Consistent marginals for the spin-(½, 1, 2) Heisenberg trimerized chain

Each cell n ∈ ℤ has spins aₙ, bₙ and cₙ of lengths ½, 1 and 2 (ħ = 1), and

H = Σₙ [aₙ·bₙ + bₙ·cₙ − 2 cₙ·aₙ₊₁].

Bound the ground-state energy per cell, e, by requiring a cluster's density matrix to look translation invariant.

Gaps and percentages come from the printed, rounded numbers, unless stated otherwise.

On the consecutive sites b₁, c₁, a₂, b₂, c₂, a₃ (written b₁…a₃), sharing each term equally among its copies gives

K = a₂·b₂ + (1/2) (b₁·c₁ + b₂·c₂) − c₁·a₂ − c₂·a₃,

whose translates add up to H. The lowest sectors of K begin at −4.824 for total spin 1 (26 multiplets), −5.108 for 2 (33) and −5.377401 for 3 (31). So e ≥ −5.37741 (bounds are verified and rounded outwards). Averaged over translations, the true state has the same reduced density matrix (marginal) on b₁c₁a₂ and b₂c₂a₃, and minimizing ⟨K⟩ under that condition raises the bound to −5.2886. To see what matters, each row below requires one more operator to have the same mean on all its copies in the cluster. Each was picked for its gain and simplicity, from up to 13 tried at that step.

operator | copies' means in the previous optimal density matrix | e ≥ | part of the full gain so far | lost if only this row is dropped (from unrounded values)
bₙ·cₙ | −2.92, −2.64 | −5.3221 | 62% | 40%
bₙ·aₙ₊₁ | −0.581, −0.517 | −5.3171 | 68% | 35%
cₙ·aₙ₊₁ | 0.939, 0.976 | −5.2887 | 99.9% | 32%

The multipliers of these conditions add terms that cancel between translates. Rounded, they give the certificate

K′ = a₂·b₂ + 0.2 b₁·c₁ + 0.8 b₂·c₂ − 2.2 c₁·a₂ + 0.2 c₂·a₃ − 0.5 b₁·a₂ + 0.5 b₂·a₃.

The lowest sectors of K′ begin at −5.278 for total spin 2, −5.28904 for 3 and −5.144 for 4. So e ≥ −5.2891. The last row's −5.2887 uses the multipliers before rounding, and the full −5.2886 uses all the conditions, in separate certificates.

Matrix-product states of bond dimension χ give e ≤ −5.144 (χ = 2), −5.2746 (χ = 4) and −5.2751 (χ = 8 to 32). The best product state found has −4.5000, so the correlation energy is about 0.7751. The table's three lower bounds impose no condition, equal means for the terms of H, and equal marginals. The gap from the third to −5.2751 is given relative to the correlation energy.

best cluster tried of each length | states | no condition | terms of H | marginals | gap | time
c₁…c₂ | 150 | −5.391 | −5.391 | −5.391 | 15% | 0.1 s
c₁…a₃ | 300 | −5.338 | −5.338 | −5.338 | 8.1% | 0.2 s
b₁…a₃ | 900 | −5.37741 | −5.320 | −5.2886 | 1.7% | 0.5 s
c₁…c₃ | 4500 | −5.334 | −5.317 | −5.2772 | 0.27% | 2 s
c₁…a₄ | 9000 | −5.313 | −5.303 | −5.2772 | 0.27% | 8 s

Hence −5.2772 ≤ e ≤ −5.2751. The lower bound comes from the marginals on c₁…a₄, by a separate certificate that is not printed. On c₁…a₄, operators outside H close 92% of the gap left at −5.303.

uncertified mean | optimum on 6 spins | on 8 | trial state
aₙ·bₙ | −0.562 | −0.551 | −0.548
bₙ·cₙ | −2.804 | −2.808 | −2.811
cₙ·aₙ₊₁ | 0.961 | 0.959 | 0.958
bₙ·aₙ₊₁ | −0.548 | −0.540 | −0.540

With coefficient g on O = cₙ·aₙ₊₁, equal marginals within c₁…a₄ and freshly optimized trial states with χ ≤ 16 give:

g | e ≥ | e ≤ | product state | gap | ⟨O⟩ at the optimum | in the trial state
−0.5 | −3.89477 | −3.89438 | −3.00000 | 0.044% | 0.851 | 0.849
−1 | −4.3374 | −4.3362 | −3.5000 | 0.14% | 0.912 | 0.910
−2 | −5.2772 | −5.2751 | −4.5000 | 0.27% | 0.959 | 0.958
−3 | −6.2462 | −6.2437 | −5.5000 | 0.34% | 0.977 | 0.976
−4 | −7.2274 | −7.2246 | −6.5000 | 0.39% | 0.985 | 0.985